Which excitation classes a density-matrix bound needs: HPSH⁺, (6e, 6o)

The model geometry is planar Cs, with these bond lengths in Å: P–S 1.99; P–H1 1.43; S–H2 1.36. Angles: H1–P–S 92°, H2–S–P 97°. Dihedral: H1–P–S–H2 180°. H is the Coulomb Hamiltonian of 6 electrons in the 6 natural orbitals of a ¹A′ CASSCF/cc-pVDZ solution, with 13 inner orbitals (11 a′, 2 a″) kept full. This finite model is defined by its integrals in double precision, and its lower bounds say nothing about the continuum.

Orbitals (Cs labels; main atomic weights):
1 (a′): σ(P–H1); P 3p 50%, H1 1s 41%
2 (a′): σ(P–S); S 3p 56%, P 3p 36%
3 (a″): π(P–S); S 3p 70%, P 3p 28%
4 (a″): π*(P–S); P 3p 66%, S 3p 28%
5 (a′): σ*(P–S); P 3p 45%, S 3p 34%
6 (a′): σ*(P–H1); H1 1s 51%, P 3p 38%

The determinant Φ with occupations |222000⟩ lies at −739.1300 hartree. E is H's lowest singlet eigenvalue, in millihartree (mEh) from there, and −E will be called the correlation energy. If operators are sorted by whether each index is filled or empty in Φ, which classes tighten the lower bound?

Energy bounds are rounded outwards (lower ones down, upper ones up). The gaps and percentages that follow come from the printed numbers.

⟨H⟩ is linear in the one- and two-electron density matrices (the moments), so its minimum under conditions that every state obeys is a lower bound, here certified in interval arithmetic. The minimizing moments are called the optimum. With annihilators a, occupations n = a†a and their total N, ⟨B†B⟩ ≥ 0 for any linear combination B of monomials aa (D), a†a† (Q) or a†a (G). For aaa (T1) or a†aa (T2), the three-electron terms cancel in ⟨B†B + BB†⟩ ≥ 0. The moments are spin-invariant, and obey the sum rules ⟨X(N − 6)⟩ = ⟨XS_z⟩ = 0 for X = 1 or a†a.

Full CI (95 ¹A′ functions) gives a state Ψ with the leading weights |222000⟩ 0.938, |220200⟩ 0.027, |211110⟩ 0.015, |022002⟩ 0.0091, |202020⟩ 0.0051, |112002⟩ 0.0014 and occupations 1.977, 1.970, 1.927, 0.073, 0.030, 0.024. Ψ proves E ≤ −62.8251 and is numerically exact, so a lower bound's gap to that is its own slack. DQG gives E ≥ −66.24 in 0.08 s, a gap of 3.4149 mEh, or 5.4% of the correlation energy.

Write o for an annihilator on the filled orbitals 1, 2 and 3, and v for one on the empty 4, 5 and 6. The column Φ has ⟨B†B⟩, or ⟨B†B + BB†⟩, in Φ for a monomial B on distinct spin orbitals. Moments are uncertified. Barring one class of monomials from the B of DQG gives:
class | monomials | Φ | E ≥ without it | factor on the gap
oo (D) | C(6,2) = 15 | 1 | −68.49 | ×1.66
ov (D) | 6×6 = 36 | 0 | −66.89 | ×1.19
vv (D) | C(6,2) = 15 | 0 | −68.56 | ×1.68
o†o† (Q) | C(6,2) = 15 | 0 | −67.87 | ×1.48
o†v† (Q) | 6×6 = 36 | 0 | −66.49 | ×1.07
v†v† (Q) | C(6,2) = 15 | 1 | −67.87 | ×1.48
o†o (G) | 6×6 = 36 | 0 | −83.6 | ×6.08
o†v (G) | 6×6 = 36 | 0 | −210.1 | ×43.1
v†o (G) | 6×6 = 36 | 1 | −209.5 | ×43.0
v†v (G) | 6×6 = 36 | 0 | −77.25 | ×4.22

Without vv, the optimum violates D, for example on orbitals 3 [π(P–S)], 4 [π*(P–S)] and 6 [σ*(P–H1)]. Take B₁ = a₃↓a₃↑, B₂ = a₄↓a₄↑ and B₃ = a₆↓a₆↑.
rounded mean of | Ψ | optimum
B₁†B₁ = n₃↑n₃↓ | 0.955 | 0.955
B₂†B₂ = n₄↑n₄↓ | 0.028 | 0.031
B₃†B₃ = n₆↑n₆↓ | 0.011 | 0.012
B₁†B₂ = a†₃↑a†₃↓a₄↓a₄↑ | −0.161 | −0.175
B₁†B₃ = a†₃↑a†₃↓a₆↓a₆↑ | −0.001 | −0.015
B₂†B₃ = a†₄↑a†₄↓a₆↓a₆↑ | 0.001 | −0.011
For B = B₁ + 4B₂ + 3B₃, the last column gives ⟨B†B⟩ = 0.955 + 16×0.031 + 9×0.012 − 8×0.175 − 6×0.015 − 24×0.011 = −0.195, against 0.232 in Ψ.

Without o†o†, the optimum violates Q, for example on orbitals 1 [σ(P–H1)], 3 [π(P–S)] and 4 [π*(P–S)]. Take B₁ = a†₄↑a†₄↓, B₂ = a†₃↑a†₃↓ and B₃ = a†₁↑a†₁↓.
rounded mean of | Ψ | optimum
B₁†B₁ = (1−n₄↑)(1−n₄↓) = 1 − n₄↑ − n₄↓ + n₄↑n₄↓ | 0.955 | 0.955
B₂†B₂ = (1−n₃↑)(1−n₃↓) = 1 − n₃↑ − n₃↓ + n₃↑n₃↓ | 0.028 | 0.029
B₃†B₃ = (1−n₁↑)(1−n₁↓) = 1 − n₁↑ − n₁↓ + n₁↑n₁↓ | 0.010 | 0.010
B₁†B₂ = a₄↓a₄↑a†₃↑a†₃↓ = a†₃↑a†₃↓a₄↓a₄↑ | −0.161 | −0.170
B₁†B₃ = a₄↓a₄↑a†₁↑a†₁↓ = a†₁↑a†₁↓a₄↓a₄↑ | −0.011 | −0.061
B₂†B₃ = a₃↓a₃↑a†₁↑a†₁↓ = a†₁↑a†₁↓a₃↓a₃↑ | 0.002 | −0.007
For B = B₁ + 4B₂ + 3B₃, the last column gives ⟨B†B⟩ = 0.955 + 16×0.029 + 9×0.010 − 8×0.170 − 6×0.061 − 24×0.007 = −0.385, against 0.187 in Ψ.

Without o†v, the optimum violates G, for example on orbitals 2 [σ(P–S)], 3 [π(P–S)], 4 [π*(P–S)] and 5 [σ*(P–S)]. Take B₁ = a†₄↑a₃↑, B₂ = a†₂↑a₅↑ and B₃ = a†₂↓a₅↓.
rounded mean of | Ψ | optimum
B₁†B₁ = n₃↑(1−n₄↑) = n₃↑ − n₃↑n₄↑ | 0.963 | 0.915
B₂†B₂ = (1−n₂↑)n₅↑ = n₅↑ − n₂↑n₅↑ | 0.014 | 0.081
B₃†B₃ = (1−n₂↓)n₅↓ = n₅↓ − n₂↓n₅↓ | 0.014 | 0.081
B₁†B₂ = a†₃↑a₄↑a†₂↑a₅↑ = −a†₂↑a†₃↑a₅↑a₄↑ | −0.050 | −0.267
B₁†B₃ = a†₃↑a₄↑a†₂↓a₅↓ = −a†₂↓a†₃↑a₅↓a₄↑ | −0.068 | −0.267
B₂†B₃ = a†₅↑a₂↑a†₂↓a₅↓ = −a†₂↓a†₅↑a₅↓a₂↑ | 0.007 | 0.000
For B = B₁ + 2B₂ + 2B₃, the last column gives ⟨B†B⟩ = 0.915 + 4×0.081 + 4×0.081 − 4×0.267 − 4×0.267 + 8×0.000 = −0.573, against 0.659 in Ψ.

Now add one three-index class to DQG. An eigenvalue is the least value of a condition's mean square over B with coefficients of norm 1, here at the DQG optimum (– if above −10⁻⁵).
class | monomials | Φ | eigenvalue | E ≥ | gap closed
ooo (T1) | C(6,3) = 20 | 1 | – | −66.24 | 0%
oov (T1) | C(6,2)×6 = 90 | 0 | −0.0040 | −64.355 | 55%
ovv (T1) | 6×C(6,2) = 90 | 0 | −0.0032 | −64.497 | 51%
vvv (T1) | C(6,3) = 20 | 1 | – | −66.24 | 0%
o†oo (T2) | 6×C(6,2) = 90 | 0 | −0.00074 | −66.20 | 1.2%
o†ov (T2) | 6×6×6 = 216 | 0 | −0.0031 | −64.655 | 46%
o†vv (T2) | 6×C(6,2) = 90 | 1 | – | −66.24 | 0%
v†oo (T2) | 6×C(6,2) = 90 | 1 | – | −66.24 | 0%
v†ov (T2) | 6×6×6 = 216 | 0 | −0.0029 | −64.435 | 53%
v†vv (T2) | 6×C(6,2) = 90 | 0 | −0.00019 | −66.24 | 0%

Within oov, the DQG optimum violates T1, for example on orbitals 1 [σ(P–H1)], 3 [π(P–S)], 4 [π*(P–S)] and 6 [σ*(P–H1)]. Take B₁ = a₆↑a₃↓a₃↑ and B₂ = a₄↑a₃↑a₁↓ (braces are anticommutators).
rounded mean of | Ψ | DQG
{B₁†, B₁} = n₃↑n₃↓n₆↑ + (1−n₃↑)(1−n₃↓)(1−n₆↑) = 1 − n₃↑ − n₃↓ − n₆↑ + n₃↑n₃↓ + n₃↑n₆↑ + n₃↓n₆↑ | 0.0390 | 0.0416
{B₂†, B₂} = n₁↓n₃↑n₄↑ + (1−n₁↓)(1−n₃↑)(1−n₄↑) | 0.0009 | 0.0000
{B₁†, B₂} = −[n₃↑ + (1−n₃↑)]a†₃↓a†₆↑a₄↑a₁↓ = −a†₃↓a†₆↑a₄↑a₁↓ | −0.0033 | −0.0073
In the last column B₂ has a mean square of about zero, which by Cauchy–Schwarz leaves no room for such a cross term. For B = B₁ + 4B₂, ⟨B†B + BB†⟩ = 0.0416 + 16×0.0000 − 8×0.0073 = −0.0168, against 0.0270 in Ψ. Alone, this 2×2 block gains next to nothing.

Two classes in the same B also bring their cross terms. The best six of the 21 pairs within T1 or T2:
pair | their separate shares | E ≥ | gap closed
oov with ovv | 55% and 51% | −63.985 | 66%
o†oo with v†ov | 1.2% and 53% | −64.010 | 65%
o†ov with v†ov | 46% and 53% | −64.016 | 65%
o†ov with v†vv | 46% and 0% | −64.038 | 64%
o†vv with v†ov | 0% and 53% | −64.137 | 62%
ovv with ooo | 51% and 0% | −64.178 | 60%

Across oov and ovv, the DQG optimum violates T1, for example on orbitals 2 [σ(P–S)], 3 [π(P–S)], 4 [π*(P–S)] and 5 [σ*(P–S)]. Take B₁ = a₅↑a₃↓a₃↑, B₂ = a₄↑a₃↓a₂↑ and B₃ = a₅↑a₄↑a₃↓.
rounded mean of | Ψ | DQG
{B₁†, B₁} = n₃↑n₃↓n₅↑ + (1−n₃↑)(1−n₃↓)(1−n₅↑) = 1 − n₃↑ − n₃↓ − n₅↑ + n₃↑n₃↓ + n₃↑n₅↑ + n₃↓n₅↑ | 0.03312 | 0.03552
{B₂†, B₂} = n₂↑n₃↓n₄↑ + (1−n₂↑)(1−n₃↓)(1−n₄↑) | 0.00995 | 0.00931
{B₃†, B₃} = n₃↓n₄↑n₅↑ + (1−n₃↓)(1−n₄↑)(1−n₅↑) | 0.00540 | 0.00415
{B₁†, B₂} = [n₃↓ + (1−n₃↓)]a†₃↑a†₅↑a₄↑a₂↑ = a†₃↑a†₅↑a₄↑a₂↑ | −0.01651 | −0.01824
{B₁†, B₃} = −[n₃↓n₅↑ − (1−n₃↓)(1−n₅↑)]a†₃↑a₄↑ = (1 − n₃↓ − n₅↑)a†₃↑a₄↑ | −0.00101 | −0.00278
{B₂†, B₃} = [n₃↓n₄↑ − (1−n₃↓)(1−n₄↑)]a†₂↑a₅↑ = −(1 − n₃↓ − n₄↑)a†₂↑a₅↑ | 0.00002 | −0.00020
For B = B₁ + 2B₂ + B₃, the last column gives ⟨B†B + BB†⟩ = 0.03552 + 4×0.00931 + 0.00415 − 4×0.01824 − 2×0.00278 − 4×0.00020 = −0.00241, against 0.01034 in Ψ. Alone, this 3×3 block gains next to nothing.

Across o†oo and v†ov, the DQG optimum violates T2, for example on orbitals 2 [σ(P–S)], 3 [π(P–S)], 4 [π*(P–S)] and 5 [σ*(P–S)]. Take B₁ = a†₂↓a₃↓a₂↑ and B₂ = a†₄↑a₅↑a₂↑.
rounded mean of | Ψ | DQG
{B₁†, B₁} = n₂↑(1−n₂↓)n₃↓ + (1−n₂↑)n₂↓(1−n₃↓) = n₂↓ − n₂↑n₂↓ + n₂↑n₃↓ − n₂↓n₃↓ | 0.0114 | 0.0114
{B₂†, B₂} = n₂↑(1−n₄↑)n₅↑ + (1−n₂↑)n₄↑(1−n₅↑) | 0.0020 | 0.0001
{B₁†, B₂} = [n₂↑ + (1−n₂↑)]a†₃↓a†₄↑a₅↑a₂↓ = a†₃↓a†₄↑a₅↑a₂↓ | −0.0025 | −0.0032
In the last column the cross term's size exceeds the Cauchy–Schwarz limit √(0.0114×0.0001) = 0.0011. For B = B₁ + 3B₂, ⟨B†B + BB†⟩ = 0.0114 + 9×0.0001 − 6×0.0032 = −0.0069, against 0.0144 in Ψ. Alone, this 2×2 block gains next to nothing.

From the best pair, classes are added according to the eigenvalue that they expose at the last optimum.
added | eigenvalue | spin-adapted operators | E ≥ | gap over −E | DQG gap closed | seconds
oov, ovv | −0.0048 | 72 | −63.985 | 1.8% | 66% | 0.2
v†ov | −0.00052 | 153 | −63.855 | 1.6% | 70% | 0.2
o†vv | −0.00038 | 189 | −63.761 | 1.5% | 73% | 0.2
o†oo | −0.00024 | 225 | −63.680 | 1.4% | 75% | 0.3
o†ov | −0.00067 | 306 | −63.406 | 0.92% | 83% | 0.5
v†oo | −0.00096 | 342 | −63.075 | 0.40% | 93% | 0.6
v†vv | −0.00014 | 378 | −62.9743 | 0.24% | 96% | 0.7
ooo, vvv | not calculated | 396 | −62.9732 | 0.24% | 96% | 0.7

With 18% of the operators, oov and ovv bring 69% of what all of T1 and T2 bring.